Building the Kantorovich potential of five electrons on 11 sites of a square lattice

A finite lattice model has five electrons, at most one per site. The sites are A (3,0), B (0,1), C (1,1), D (2,1), E (3,1), F (2,2), G (3,2), H (2,3), J (3,4), K (2,5), L (3,5):

        A
  B C D E
      F G
      H
        J
      K L

The screened pair energy 200 exp(−r/3)/r is rounded to w = 143, 88, 51, 42, 28, 25, 22, 17, 13, 12, 11, 10, 8, 7 at squared distances r² = 1, 2, 4, 5, 8, 9, 10, 13, 16, 17, 18, 20, 25, 26. The mean occupations are ρ = A 0.2, B 0.2, C 0.55, D 0.6, E 0.25, F 0.6, G 0.35, H 0.6, J 0.5, K 0.55, L 0.6. A plan is a mixture of configurations (lists of occupied sites) with these means, and V is the least mean repulsion of any plan. No quantum state with these occupations has less.

The pair energies are
   B   C   D   E   F   G   H  J  K   L
A 22  42  88 143  42  51  22 13  7   8
B    143  51  25  42  22  28 11 10   8
C        143  51  88  42  42 17 12  10
D            143 143  88  51 22 13  12
E                 88 143  42 25 12  13
F                    143 143 42 25  22
G                         88 51 22  25
H                            88 51  42
J                               88 143
K                                  143

Given any potential u on the sites, call a configuration's repulsion minus its sum of u its net energy. If c is the lowest of the 462 net energies, averaging gives V ≥ c + Σ u_i ρ_i. Start from the Hartree potential Σ_{j≠i} w_ij ρ_j, rounded: u = A 187, B 185, C 249, D 315, E 302, F 357, G 317, H 288, J 264, K 204, L 216. The lowest is BEFJK, with c = 368 − 185 − 302 − 357 − 264 − 204 = −944, so V ≥ −944 + 1347.6 = 403.6.

If every lowest configuration has at most k electrons in a set S, but ρ(S) > k, raising u on S by δ gains δ(ρ(S) − k), until a fuller configuration ties. Each step scans many sets for an S with a large gain. It lists the configurations that are lowest, then one that ties with them soonest and its present net energy.
1. S = ADFHKL has ρ = 3.15 but gets 2 from BEFJK. BDGHL has 3 there, at 415 − 185 − 315 − 317 − 288 − 216 = −906, so δ = 38. Now u = (225, 185, 249, 353, 302, 395, 317, 326, 264, 242, 254), c = −1020, V ≥ 447.3.
2. S = CDFGHJKL has ρ = 4.35 but gets at most 4 from BDGHL, BEFJK. DGHKL has 5 there, at 535 − 353 − 317 − 326 − 242 − 254 = −957, so δ = 63. Now u = (225, 185, 312, 416, 302, 458, 380, 389, 327, 305, 317), c = −1272, V ≥ 469.35.
3. S = AEFHJL has ρ = 2.75 but gets 2 from BDGHL, DGHKL. ACFHL has 4 there, at 461 − 225 − 312 − 458 − 389 − 317 = −1240, so δ = 32/2 = 16. Now u = (241, 185, 312, 416, 318, 474, 380, 405, 343, 305, 333), c = −1304, V ≥ 481.35.
4. S = BCDFHJKL has ρ = 4.2 but gets 4 from ACFHL, BDGHL, CEFJK, DGHKL. DFHKL has 5 there, at 645 − 416 − 474 − 405 − 305 − 333 = −1288, so δ = 16. Now u = (241, 201, 328, 432, 318, 490, 380, 421, 359, 321, 349), c = −1368, V ≥ 484.55.
5. S = JL has ρ = 1.1 but gets 1 from ACFHL, BDGHL, CEFJK, DFHKL, DGHKL. CEFJL has 2 there, at 499 − 328 − 318 − 490 − 359 − 349 = −1345, so δ = 23. Now u = (241, 201, 328, 432, 318, 490, 380, 421, 382, 321, 372), c = −1391, V ≥ 486.85.
6. S = ABCDEHJKL has ρ = 4.05 but gets 4 from ACFHL, BDGHL, CEFJK, CEFJL, DFHKL, DGHKL. CDHJL has 5 there, at 570 − 328 − 432 − 421 − 382 − 372 = −1365, so δ = 26. Now u = (267, 227, 354, 458, 344, 490, 380, 447, 408, 347, 398), c = −1495, V ≥ 488.15.
7. S = ABCDFGHJK has ρ = 4.15 but gets at most 4 from ACFHL, BDGHL, CDHJL, CEFJK, CEFJL, DFHKL, DGHKL. ACFJK has 5 there, at 376 − 267 − 354 − 490 − 408 − 347 = −1490, so δ = 5. Now u = (272, 232, 359, 463, 344, 495, 385, 452, 413, 352, 398), c = −1515, V ≥ 488.9.
8. S = ADEFGHJ has ρ = 3.1 but gets 3 from ACFHL, ACFJK, BDGHL, CDHJL, CEFJK, DFHKL, DGHKL. DFHJL has 4 there, at 708 − 463 − 495 − 452 − 413 − 398 = −1513, so δ = 2. Now u = (274, 232, 359, 465, 346, 497, 387, 454, 415, 352, 398), c = −1521, V ≥ 489.1.
9. S = CDFG has ρ = 2.1 but gets 2 from ACFHL, ACFJK, BDGHL, CDHJL, CEFJK, DFHJL, DFHKL, DGHKL. CDGHL has 3 there, at 543 − 359 − 465 − 387 − 454 − 398 = −1520, so δ = 1. Now u = (274, 232, 360, 466, 346, 498, 388, 454, 415, 352, 398), c = −1523, V ≥ 489.2.
10. S = ADE has ρ = 1.05 but gets 1 from ACFHL, ACFJK, BDGHL, CDGHL, CDHJL, CEFJK, DFHJL, DFHKL, DGHKL. ADFJK has 2 there, at 483 − 274 − 466 − 498 − 415 − 352 = −1522, so δ = 1. Now u = (275, 232, 360, 467, 347, 498, 388, 454, 415, 352, 398), c = −1524, V ≥ 489.25.

The lowest configurations can now be mixed into ρ, and such a plan attains the bound:
probability | configuration | repulsion | sum of u
0.25 | CEFJK | 51 + 88 + 17 + 12 + 88 + 25 + 12 + 42 + 25 + 88 = 448 | 1972
0.2 | BDGHL | 51 + 22 + 28 + 8 + 88 + 51 + 12 + 88 + 25 + 42 = 415 | 1939
0.1 | ACFJK | 42 + 42 + 13 + 7 + 88 + 17 + 12 + 42 + 25 + 88 = 376 | 1900
0.1 | CDGHL | 143 + 42 + 42 + 10 + 88 + 51 + 12 + 88 + 25 + 42 = 543 | 2067
0.1 | DFHKL | 143 + 51 + 13 + 12 + 143 + 25 + 22 + 51 + 42 + 143 = 645 | 2169
0.05 | ACFHL | 42 + 42 + 22 + 8 + 88 + 42 + 10 + 143 + 22 + 42 = 461 | 1985
0.05 | ADFJK | 88 + 42 + 13 + 7 + 143 + 22 + 13 + 42 + 25 + 88 = 483 | 2007
0.05 | CDHJL | 143 + 42 + 17 + 10 + 51 + 22 + 12 + 88 + 42 + 143 = 570 | 2094
0.05 | DFHJL | 143 + 51 + 22 + 12 + 143 + 42 + 22 + 88 + 42 + 143 = 708 | 2232
0.05 | DGHKL | 88 + 51 + 13 + 12 + 88 + 22 + 25 + 51 + 42 + 143 = 535 | 2059
Hence V = 0.25·448 + 0.2·415 + 0.1·376 + 0.1·543 + 0.1·645 + 0.05·461 + 0.05·483 + 0.05·570 + 0.05·708 + 0.05·535 = 489.25, which is 184.76 below the mean field, Σ_{i<j} w_ij ρ_i ρ_j = 674.01. Relative to that 184.76, the gap was 46% initially, 11% after step 2, 1.3% after step 5, 0.081% after step 8 and 0.027% after step 9.

Other starting points would have given:
trial potential | u, rounded | lowest | V ≥ | gap
zero | 0, 0, 0, 0, 0, 0, 0, 0, 0, 0, 0 | ABGJK | 297 | 104%
the Fermi–Amaldi potential, 4/5 of Σ_{j≠i} w_ij ρ_j | 150, 148, 199, 252, 242, 285, 254, 230, 211, 163, 173 | BEFJK | 396.6 | 50%
the potential of ρ less the one unit of charge nearest the site (its own first) | 103, 94, 185, 258, 195, 300, 225, 231, 192, 140, 159 | CEFJK | 446.45 | 23%